Quantum Max Cut on a graph with 7 vertices and 16 edges

On 7 qubits, hᵢⱼ = (1 − SWAPᵢⱼ)/2 projects on a singlet. Bound the top eigenvalue λ of Σ hᵢⱼ over the 16 edges 1–2, 1–4, 1–7, 2–3, 2–5, 2–6, 2–7, 3–4, 3–5, 3–7, 4–5, 4–6, 4–7, 5–6, 5–7, 6–7.

Bounds are rounded outwards (lower ones down, upper ones up). Percentages come from the printed bounds, and the share of λ that the matching achieves is rounded down.

Any state's score bounds λ from below. A maximum cut, {1,3,5,6} | {2,4,7}, misses 2–7, 3–5, 4–7, 5–6, and scores 12/2 as a product state. Singlets on the matching 1–7, 2–6, 3–5 leave 1/4 on the other edges, and score 3 + 13/4 = 6.25.

From above, a star of d edges has Σh ≤ (d+1)/2, so the positive parts of 2⟨h⟩ − 1 form a fractional matching. Its dual, yᵢ + yⱼ ≥ 1 with y = 1/2 on every vertex, gives λ ≤ (16 + 3.5)/2 = 9.75.

Squares of Hermitian operators are nonnegative, and expand by h² = h and {hᵢⱼ, hᵢₖ} = (hᵢⱼ + hᵢₖ − hⱼₖ)/2. Images are under the 4 symmetries generated by (3 6) and (2 4).
  (2 − (h₁₂ + h₁₄ + h₁₇))² = 4 − 2(h₁₂ + h₁₄ + h₁₇) − 0.5(h₂₄ + h₂₇ + h₄₇), weight 36
  (7 − 3(h₁₂ + h₂₃ + h₂₅ + h₂₆) − 4h₂₇)² = 49 − 13.5(h₁₂ + h₂₃ + h₂₅ + h₂₆) − 16h₂₇ − 4.5(h₁₃ + h₁₅ + h₁₆ + h₃₅ + h₃₆ + h₅₆) − 6(h₁₇ + h₃₇ + h₅₇ + h₆₇), weight 8, 2 images
  (7 − 3(h₂₃ + h₃₄ + h₃₇) − 4h₃₅)² = 49 − 18(h₂₃ + h₃₄ + h₃₇) − 22h₃₅ − 4.5(h₂₄ + h₂₇ + h₄₇) − 6(h₂₅ + h₄₅ + h₅₇), weight 3, 2 images
  (7 − 3(h₂₅ + h₄₅ + h₅₇) − 4(h₃₅ + h₅₆))² = 49 − 12(h₂₅ + h₄₅ + h₅₇) − 14(h₃₅ + h₅₆) − 6(h₂₃ + h₂₆ + h₃₄ + h₃₇ + h₄₆ + h₆₇) − 4.5(h₂₄ + h₂₇ + h₄₇) − 8h₃₆, weight 3
  (5 − 2(h₁₇ + h₂₇ + h₃₇ + h₄₇ + h₅₇ + h₆₇))² ≤ 25 − 6(h₁₇ + h₂₇ + h₃₇ + h₄₇ + h₅₇ + h₆₇) − 2(h₁₂ + h₁₄ + h₂₃ + h₂₅ + h₂₆ + h₃₄ + h₃₅ + h₄₅ + h₄₆ + h₅₆) (non-edges dropped), weight 3
The weighted sum is ≥ 0, with constant 36×4 + 2×8×49 + 2×3×49 + 3×49 + 3×25 = 1444. Dropping non-edges, each coefficient of −h should reach 186:
  1–2, 1–4: 36×2 + 8×13.5 + 3×2 = 186
  1–7: 36×2 + 2×8×6 + 3×6 = 186
  2–3, 2–6, 3–4, 4–6: 8×13.5 + 3×18 + 3×6 + 3×2 = 186
  2–5, 4–5: 8×13.5 + 2×3×6 + 3×12 + 3×2 = 186
  2–7, 4–7: 36×0.5 + 8×16 + 3×3×4.5 + 3×6 = 204.5
  3–5, 5–6: 2×8×4.5 + 3×22 + 3×14 + 3×2 = 186
  3–7, 6–7: 2×8×6 + 3×18 + 2×3×6 = 186
  5–7: 2×8×6 + 3×3×6 + 3×12 = 186
So λ ≤ 1444/186 < 7.7635.

Diagonalization certifies 7.49999 ≤ λ ≤ 7.50001. Measured from the lower end, the stars are 30% off and these squares 3.5%. At level k of a hierarchy, a semidefinite program finds the best sum of squares of degree-k polynomials in Paulis or swaps:
  Pauli level 1 (12 moments): λ ≤ 10.0001, 33% off
  swap level 1 (53 moments): λ ≤ 7.5400, 0.53% off
  Pauli level 2 (53 moments): λ ≤ 7.5091, 0.12% off
  swap level 2 (89 moments, 0.4 s): λ ≤ 7.50001, <0.001% off

Uncertified ⟨h⟩ at swap level 1 (in brackets, the top eigenstate), for one edge of each symmetry class: 0.66 (0.62) on 1–2, 0.64 (0.62) on 1–7, 0.60 (0.62) on 2–3, 0.51 (0.62) on 2–5, 0.02 (0.00) on 2–7, 0.19 (0.00) on 3–5, 0.60 (0.62) on 3–7, 0.51 (0.62) on 5–7. The relaxation puts 7.666 on the 21 pairs within {1…7}, where a total spin ≥ 1/2 allows (7 − 1)(7 + 3)/8 = 7.5. That constraint alone gives 7.50001, closing over 99% of the gap.

Total spin 7/2 scores 0. For each lower total spin S, the top eigenvalue, and its bound from swap level 1 with ⟨hS²⟩ = S(S+1)⟨h⟩ imposed:
  S = 5/2, irrep [6,1], dimension 7 − 1 = 6: 3.5; bound 3.501
  S = 3/2, irrep [5,2], dimension 21 − 7 = 14: 6; bound 6.001
  S = 1/2, irrep [4,3], dimension 35 − 21 = 14: 7.5; bound 7.501
Only S = 1/2 has a bound reaching λ.

By the printed squares alone, the matching achieves 6.25/7.7635 ≥ 80.5% of λ.